When does the finite-range well (1 − r³)/r first bind in the s wave? Pointwise and averaged bounds

Take H = −∇² − g v(r) (ħ = 1, mass ½) in the continuum in three dimensions, with v(r) = (1 − r³)/r for r < 1 and v = 0 beyond. Bound states with ℓ = 0 appear at g = g₁, g₂, …. Write the radial function at zero energy as f, and bound g₁ by iterating from f₀ = 1 − r/2. Compare the start 1 − r⁴/5, and the case of ℓ = 1.

Bounds are rounded outwards (lower ones down, upper ones up), and Temple's parameter ρ is rounded down. Errors and gaps come from the printed numbers.

Let h = Gf be the bounded solution of −h″ − 2h′/r = v f on r ≤ 1 with h′(1) = −h(1), which joins on to the radial function 1/r outside. G has a positive kernel and eigenvalues 1/gⱼ, so g₁ lies between the extremes of f/Gf for any positive f (Collatz–Wielandt). Put fₙ₊₁ = Gfₙ.

v f₀ = 1/r − 1/2 − r² + r³/2
f₁ = 3/5 − r/2 + r²/12 + r⁴/20 − r⁵/60
f₀/f₁ has its minimum 1/(3/5) = 5/3 ≈ 1.6667 at r = 0, and has its maximum (1/2)/(13/60) = 30/13 ≈ 2.3077 at r = 1. Indeed f₀ − (5/3)f₁ = r(12 − 5r − 3r³ + r⁴)/36 ≥ 0.
v f₁ = 3/(5r) − 1/2 + r/12 − 3r²/5 + 11r³/20 − r⁴/10 − r⁶/20 + r⁷/60
f₂ = 6841/21600 − 3r/10 + r²/12 − r³/144 + 3r⁴/100 − 11r⁵/600 + r⁶/420 + r⁸/1440 − r⁹/5400
f₁/f₂ has its minimum (3/5)/(6841/21600) = 12960/6841 ≈ 1.8945 at r = 0, and has its maximum (13/60)/(2713/25200) = 5460/2713 ≈ 2.0125 at r = 1.
v f₂ = 6841/(21600r) − 3/10 + r/12 − 6991r²/21600 + 33r³/100 − 61r⁴/600 + 47r⁵/5040 − 3r⁶/100 + 137r⁷/7200 − 97r⁸/37800 − r¹⁰/1440 + r¹¹/5400
f₃ = 2090041/12899250 − 6841r/43200 + r²/20 − r³/144 + 6991r⁴/432000 − 11r⁵/1000 + 61r⁶/25200 − 47r⁷/282240 + r⁸/2400 − 137r⁹/648000 + 97r¹⁰/4158000 + r¹²/224640 − r¹³/982800
f₂/f₃ has its minimum (6841/21600)/(2090041/12899250) = 65365755/33440656 ≈ 1.9547 at r = 0, and has its maximum (2713/25200)/(871209/16016000) = 15518360/7840881 ≈ 1.9792 at r = 1. Then f₄ is found in the same way, but not written out.

G is symmetric, so aᵢ₊ⱼ = ∫₀¹ r² v fᵢ fⱼ dr depends only on i + j, and each aₖ/aₖ₊₁ is a Rayleigh quotient above g₁.
a₀ = 1/2 − 1/3 + 1/16 − 1/5 + 1/6 − 1/28 = 269/1680 ≈ 0.1601190
a₁ = 3/10 − 4/15 + 1/12 − 77/600 + 17/120 − 3/56 + 1/160 − 1/180 + 1/240 − 1/1320 = 44647/554400 ≈ 0.08053211, a₀/a₁ = 88770/44647 ≈ 1.988263
a₂ = 661201/16216200 ≈ 0.04077410, a₁/a₂ = 5223699/2644804 ≈ 1.975080
a₃ ≈ 0.020668923, a₂/a₃ ≈ 1.972725
a₄ ≈ 0.010479737, a₃/a₄ ≈ 1.972275

Temple's inequality needs a number ρ ≤ g₂. Here Tr G = ∫₀¹ r v dr = 3/4 = 0.75, so g₁ ≤ a₁/a₂ ≤ 1.976 gives g₂ ≥ 1/(3/4 − 1/1.976) ≥ 4.09. With ρ = 4.09, g₁ ≥ (ρaₖ₊₁ − aₖ)/(ρaₖ₊₂ − aₖ₊₁) if the numerator is positive, and k = 0 gives about 0.169257/0.0862340. The row for fₙ gives the extremes of fₙ₋₁/fₙ, and then Temple's lower and Rayleigh's upper bound from the unrounded moments up to a₂ₙ, each pair with its relative gap.

iterate | least ratio | greatest | gap/g₁ | Temple | Rayleigh | gap/g₁
f₁ | 1.66 | 2.31 | 33% | 1.9627 | 1.9751 | 0.63%
f₂ | 1.894 | 2.013 | 6.0% | 1.97185 | 1.97228 | 0.022%
f₃ | 1.954 | 1.9792 | 1.3% | 1.972153 | 1.9721696 | 0.00084%
f₄ | 1.9684 | 1.9735 | 0.26% | 1.97216477 | 1.97216542 | 0.000033%

A validated node count gives 1.972165241 < g₁ < 1.972165243, and g₂ ≈ 9.925. Measured from the middle of that interval, the last step divided the least ratio's error by 4.8 and Rayleigh's by 24. Knowing g₂ ≥ 9.92 would raise Temple's bound at f₂ to 1.9721633, and cut its error from 0.016% to 0.000098%.

Starting instead from f₀ = 1 − r⁴/5:
v f₀ = 1/r − r² − r³/5 + r⁶/5
f₁ = 147/200 − r/2 + r⁴/20 + r⁵/150 − r⁸/360
f₀/f₁ has its minimum 1/(147/200) = 200/147 ≈ 1.3605 at r = 0, and has its maximum (4/5)/(13/45) = 36/13 ≈ 2.7692 at r = 1. Indeed f₀ − (200/147)f₁ = r(4500 − 1773r³ − 60r⁴ + 25r⁷)/6615 ≥ 0.
v f₁ = 147/(200r) − 1/2 − 147r²/200 + 11r³/20 + r⁴/150 − r⁶/20 − 17r⁷/1800 + r¹⁰/360
f₂ = 26263/64800 − 147r/400 + r²/12 + 147r⁴/4000 − 11r⁵/600 − r⁶/6300 + r⁸/1440 + 17r⁹/162000 − r¹²/56160
f₁/f₂ has its minimum (147/200)/(26263/64800) = 47628/26263 ≈ 1.8135 at r = 0, and has its maximum (13/45)/(28699/204750) = 59150/28699 ≈ 2.0610 at r = 1.
a₀ = 1/2 − 1/5 − 1/15 + 2/45 + 1/250 − 1/325 = 4076/14625 ≈ 0.2787009
a₁ = 2604278/19144125 ≈ 0.1360354, a₀/a₁ = 2667742/1302139 ≈ 2.048738
a₂ ≈ 0.06851387, a₁/a₂ ≈ 1.985516
So a₁/a₂ gives g₁ ≤ 1.986, an error of 0.70% instead of 0.15%, and f₁/f₂ lies between 1.81 and 2.062, a gap of 13% instead of 6.0%.

For ℓ = 1, the radial function is r f, −h″ − 4h′/r = v f with h′(1) = −3h(1), and aᵢ₊ⱼ = ∫₀¹ r⁴ v fᵢ fⱼ dr. From f₀ = 1 − 3r/4:
v f₀ = 1/r − 3/4 − r² + 3r³/4
f₁ = 7/40 − r/4 + 3r²/40 + r⁴/28 − 3r⁵/160
f₀/f₁ has its minimum 1/(7/40) = 40/7 ≈ 5.7143 at r = 0, and has its maximum (1/4)/(19/1120) = 280/19 ≈ 14.737 at r = 1. Indeed f₀ − (40/7)f₁ = r(133 − 84r − 40r³ + 21r⁴)/196 ≥ 0.
v f₁ = 7/(40r) − 1/4 + 3r/40 − 7r²/40 + 2r³/7 − 3r⁴/32 − r⁶/28 + 3r⁷/160
f₂ = 473/20160 − 7r/160 + r²/40 − r³/240 + r⁴/160 − r⁵/140 + r⁶/576 + r⁸/2464 − r⁹/5760
f₁/f₂ has its minimum (7/40)/(473/20160) = 3528/473 ≈ 7.4588 at r = 0, and has its maximum (19/1120)/(719/443520) = 7524/719 ≈ 10.465 at r = 1.
a₀ = 1/4 − 3/10 + 3/32 − 1/7 + 3/16 − 1/16 = 29/1120 ≈ 0.02589286
a₁ = 25043/9609600 ≈ 0.002606040, a₀/a₁ = 248820/25043 ≈ 9.935711
a₂ ≈ 0.000273293922, a₁/a₂ = 47681872/5000371 ≈ 9.535667
a₃ ≈ 0.0000290564567, a₂/a₃ ≈ 9.405618
a₄ ≈ 3.10478094×10⁻⁶, a₃/a₄ ≈ 9.358617
Tr G² = 1/70 ≈ 0.014286 and g₁ ≤ a₁/a₂ ≤ 9.536 allow ρ = 17.4. Temple's quotient at f₂ is about 0.000232288/0.0000249667, so the moments give 9.303 ≤ g₁ ≤ 9.359, while f₁/f₂ lies between 7.45 and 10.47. These gaps are 0.60% and 32% of the node count's g₁ ≈ 9.329.